Weighted Anderson clusters for a spin-(½, ½, 1) Heisenberg strip with three sites, one triangle and one pentagon per cell

Each cell n ∈ ℤ has spins aₙ, bₙ and cₙ of lengths ½, ½ and 1 (ħ = 1), and

H = Σₙ [0.75 (aₙ·bₙ + bₙ·bₙ₊₁ + cₙ·cₙ₊₁) + aₙ·cₙ + cₙ·aₙ₊₁].

Bound the ground-state energy per cell, e, by sharing each coupling among its copies in a finite cluster, equally and then optimally.

Gaps come from the printed, rounded bounds.

If the translates of K add up to H, then e is at least K's lowest level. All bounds are verified and rounded outwards. On the consecutive sites b₁, c₁, a₂, b₂, c₂ (written b₁…c₂), equal shares give

K = (3/4) (a₂·b₂ + b₁·b₂ + c₁·c₂) + a₂·c₂ + c₁·a₂.

The sectors of K begin at −2.37904 for total spin ½ (6 multiplets), −1.75 for 3/2 (7), −0.741 for 5/2 (4) and 2.125 for 7/2 (1). The lowest is a root of 64λ³ + 264λ² + 294λ + 67. So e ≥ −2.380.

On a₁…c₂, equal shares give

K = (3/8) (a₁·b₁ + a₂·b₂) + (1/2) (a₁·c₁ + a₂·c₂) + c₁·a₂ + (3/4) (b₁·b₂ + c₁·c₂).

The sectors of K begin at −2.372 for total spin 0 (6 multiplets), −2.631 for 1 (13), −1.741 for 2 (11), −0.285 for 3 (5) and 2.125 for 4 (1). So e ≥ −2.631.

The lowest multiplet has ⟨a₁·b₁⟩ = −0.11 and ⟨a₂·b₂⟩ = −0.04; ⟨a₁·c₁⟩ = −0.55 and ⟨a₂·c₂⟩ = 0.47. To first order, moving part of a positive coupling to a copy with a higher mean raises the level. Optimizing and rounding gives

K = 0.2 a₁·b₁ + 0.55 a₂·b₂ + 0.1 a₁·c₁ + 0.9 a₂·c₂ + c₁·a₂ + 0.75 b₁·b₂ + 0.75 c₁·c₂.

The sectors of K begin at −2.338 for total spin 0, −2.340 for 1, −1.583 for 2, −0.519 for 3 and 2.125 for 4. So e ≥ −2.340. This cluster's −2.339 in the table below uses the shares before rounding.

Matrix-product states of bond dimension χ give e ≤ −1.622 (χ = 2), −1.791 (χ = 4), −1.864 (χ = 8), −1.889 (χ = 16), −1.897 (χ = 32) and −1.899 (χ = 48). For 9 of the 18 clusters tried, picked by their results, the table has the lower bound with equal shares, that level's total spin, and the bound with optimized shares. A gap is the distance to −1.899 as a fraction of |e| ≈ 1.899.

cluster | spins | states | equal shares | total spin | gap | optimized | gap | time
b₁…c₂ | 5 | 72 | −2.380 | ½ | 25% | −2.380 | 25% | 0.01 s
a₁…c₂ | 6 | 144 | −2.631 | 1 | 39% | −2.339 | 23% | 0.02 s
c₁…c₃ | 7 | 432 | −2.297 | 0 | 21% | −2.138 | 13% | 0.02 s
a₁…b₃ | 8 | 576 | −2.572 | 1 | 35% | −2.203 | 16% | 0.05 s
b₁…c₃ | 8 | 864 | −2.171 | ½ | 14% | −2.042 | 7.5% | 0.08 s
c₁…a₄ | 8 | 864 | −2.466 | ½ | 30% | −2.138 | 13% | 0.08 s
a₁…c₃ | 9 | 1728 | −2.282 | 0 | 20% | −2.030 | 6.9% | 0.2 s
c₁…c₄ | 10 | 5184 | −2.068 | 1 | 8.9% | −1.984 | 4.5% | 0.2 s
b₁…c₄ | 11 | 10368 | −2.090 | ½ | 10% | −1.981 | 4.3% | 1 s

So −1.981 ≤ e ≤ −1.899. The lower bound comes from the row b₁…c₄, by a separate certificate that is not printed. Optimized, b₁…c₃ already beats the −2.068 of ten spins with equal shares. The cluster a₁…b₃, which cuts c₀·a₁, b₀·b₁, c₀·c₁ on the left and a₃·c₃, b₃·b₄, c₂·c₃ on the right, leaves an optimized gap of 0.304, which is 2.1 times the 0.143 of b₁…c₃, which cuts a₁·b₁, a₁·c₁, b₀·b₁, c₀·c₁ on the left and c₃·a₄, b₃·b₄, c₃·c₄ on the right. On a₁…c₃ optimizing gains 0.252. With the rest kept equal, reweighting aₙ·bₙ, bₙ·bₙ₊₁ and cₙ·cₙ₊₁ alone recovers 21% of the unrounded gain; aₙ·cₙ and cₙ·aₙ₊₁ alone, 86% (separate gains need not add up).

On b₁…c₄, the rounded shares below, listed from left to right, prove e ≥ −1.982. This cluster's −1.981 in the table above uses the shares before rounding. At the optimum, some state of the lowest level gives all copies of a term one mean. The means are uncertified.

term | copies' means at equal shares | new shares | common mean at the optimum | trial state
aₙ·bₙ | −0.24, −0.43, −0.40 | 0.2, 0.41, 0.14 | −0.418 | −0.480
aₙ·cₙ | 0.14, −0.25, −0.67 | 0.35, 0.45, 0.2 | −0.202 | −0.242
cₙ·aₙ₊₁ | −0.88, −0.23, 0.04 | 0.22, 0.46, 0.32 | −0.309 | −0.251
bₙ·bₙ₊₁ | −0.62, −0.24, −0.41 | 0.07, 0.37, 0.31 | −0.358 | −0.266
cₙ·cₙ₊₁ | −1.13, −1.23, −1.18 | 0.2, 0.37, 0.18 | −1.182 | −1.129

Periodic rings have the uncertified energies per cell −1.8720 for 3 cells (above [−1.981, −1.899]) and −1.9314 for 4 (inside).

With coupling J on aₙ·bₙ, bₙ·bₙ₊₁ and cₙ·cₙ₊₁, the cluster a₁…c₂ has these rounded best shares. The upper bounds use χ ≤ 16.

J | equal-share bound | shares of aₙ·bₙ | aₙ·cₙ | e ≥ | e ≤
0.375 | −1.884 | 0.1, 0.275 | 0.1, 0.9 | −1.664 | −1.406
1.125 | −3.522 | 0.5625, 0.5625 | 0, 1 | −3.375 | −2.646
1.5 | −4.536 | 0.75, 0.75 | 0, 1 | −4.5 | −3.454
2.25 | −6.772 | 1.125, 1.125 | 0, 1 | −6.75 | −5.109